Is there a gap in a qutrit chain with the moves 01 ↔ 10 and 02 ↔ 11?

Each site of an infinite chain has the states |0⟩, |1⟩, |2⟩, and H = Σhᵢ, where hᵢ acts on 2 consecutive sites as P₁ + P₂ + P₃, with orthogonal projectors on
P₁: |01⟩ − 3|10⟩
P₂: 2|02⟩ − |11⟩
P₃: |00⟩
Bound Δ, the infimum of the positive spectrum over all finite defects and domain walls between zero-energy states.

All bounds are rounded outwards (lower ones down, upper ones up). The percentage width comes from the printed bounds.

The moves conserve the count N(1) + 2N(2). Up to period 3, the repeating patterns on which no term acts are 2, 12 and 122.

Upper bounds. H maps a finite defect in such patterns only to other shapes and positions of it, and any positive level among these is at least Δ. A search of hundreds of defects for low levels gave these examples:
- …222 0 222… and …222 11 222… form a closed class, which stays in place. On it 5H = [[4,−2], [−2,1]]. Here there is 1 zero mode, and the next level is 1.
- …222 01 222…, …222 10 222…, …222 111 222… and …222 021 222… form a closed class, which stays in place. On it 10H = [[1,−3,0,0], [−3,17,−4,0], [0,−4,4,−4], [0,0,−4,8]]. Here there is 1 zero mode, and the next level is (5 − √19)/5 ≤ 0.1283.
- …222 00 222… belongs to a closed class of 9 shapes, which stays in place. Here the lowest level is at most 0.0182245.

On 3 sites, h₁+h₂ splits the strings on which it acts into connected classes:
000: 2
001 010 100: [[11,−3,0], [−3,10,−3], [0,−3,19]]/10, eigenvalues 7/10, 13/10, 2
002 011 020 101 110: [[18,−4,0,0,0], [−4,3,0,−3,0], [0,0,8,0,−4], [0,−3,0,10,−3], [0,0,−4,−3,11]]/10, characteristic polynomial (x − 1)(2500x⁴ − 10000x³ + 12275x² − 4550x + 324), eigenvalues 0.0927, 0.484, 1, 1.52, …
012 021 102 111: [[1,0,−3,0], [0,8,0,−4], [−3,0,17,−4], [0,−4,−4,4]]/10, characteristic polynomial x(x − 1)(25x² − 50x + 6), eigenvalues 0, (5 − √19)/5, 1, (5 + √19)/5
022 112 (and 2 more with this spectrum): [[4,−2], [−2,1]]/5, eigenvalues 0, 1
200: 1

Lower bounds. Let εₘ be the least nonzero level of m consecutive terms with open ends. Terms more than 1 apart commute, so their products are ≥ 0, and ‖h‖ ≤ 1. Squaring the block and adding its translates, as Knabe did, then gives Δ ≥ (mεₘ − 1)/(m − 1), which no length below makes positive. More flexibly, a semidefinite program makes Σᵢⱼhᵢhⱼ/(m − |i − j|) − γΣhᵢ/m + Y⊗1 − 1⊗Y ≥ 0 on the block, where Y acts on the excited states of m − 1 terms, within each class of strings that they connect. Over all translates Y cancels and only distant products are missing, so H² ≥ γH and Δ ≥ γ.
m | largest matrix | εₘ ≥ | in the class of | unknowns in Y | γ | seconds
2 | 5 | 0.0926 | 002 | 3 | fails (≈ −0.37) | 0.01
3 | 12 | 0.0182 | 0022 | 32 | fails (≈ −0.13) | 0.03
4 | 30 | 0.0182 | 00222 | 223 | 0.0141 | 0.2
5 | 76 | 0.0182 | 002220 | 1479 | 0.0182244 | 1
6 | 196 | 0.0182 | 0022201 | – | not run | 0.1

What mattered at m = 5. Each version of that inequality is limited by a worst block state (uncertified), whose products at distance 0, 1, … add up to about the best γ, in units of its energy. With Y = 0 it has 11, 30, 29, 21, 9% of its energy on successive terms (averaged over degenerate states), whereas Y forces equal shares.
version | % of its energy in the leading parts of h | products by distance | γ
Y = 0 | P₂: 50, P₁: 47, P₃: 3 | 1.000, −1.253, 0.037, ≈0, ≈0 | none
no products beyond distance 1 | P₂: 51, P₁: 48, P₃: 1 | 1.000, −1.046 | none
full | P₂: 50, P₁: 48, P₃: 2 | 1.0000, −1.0129, 0.0311, ≈0, ≈0 | 0.0182244

So 0.0182244 ≤ Δ ≤ 0.0182245, a width of under 0.001% of the upper bound.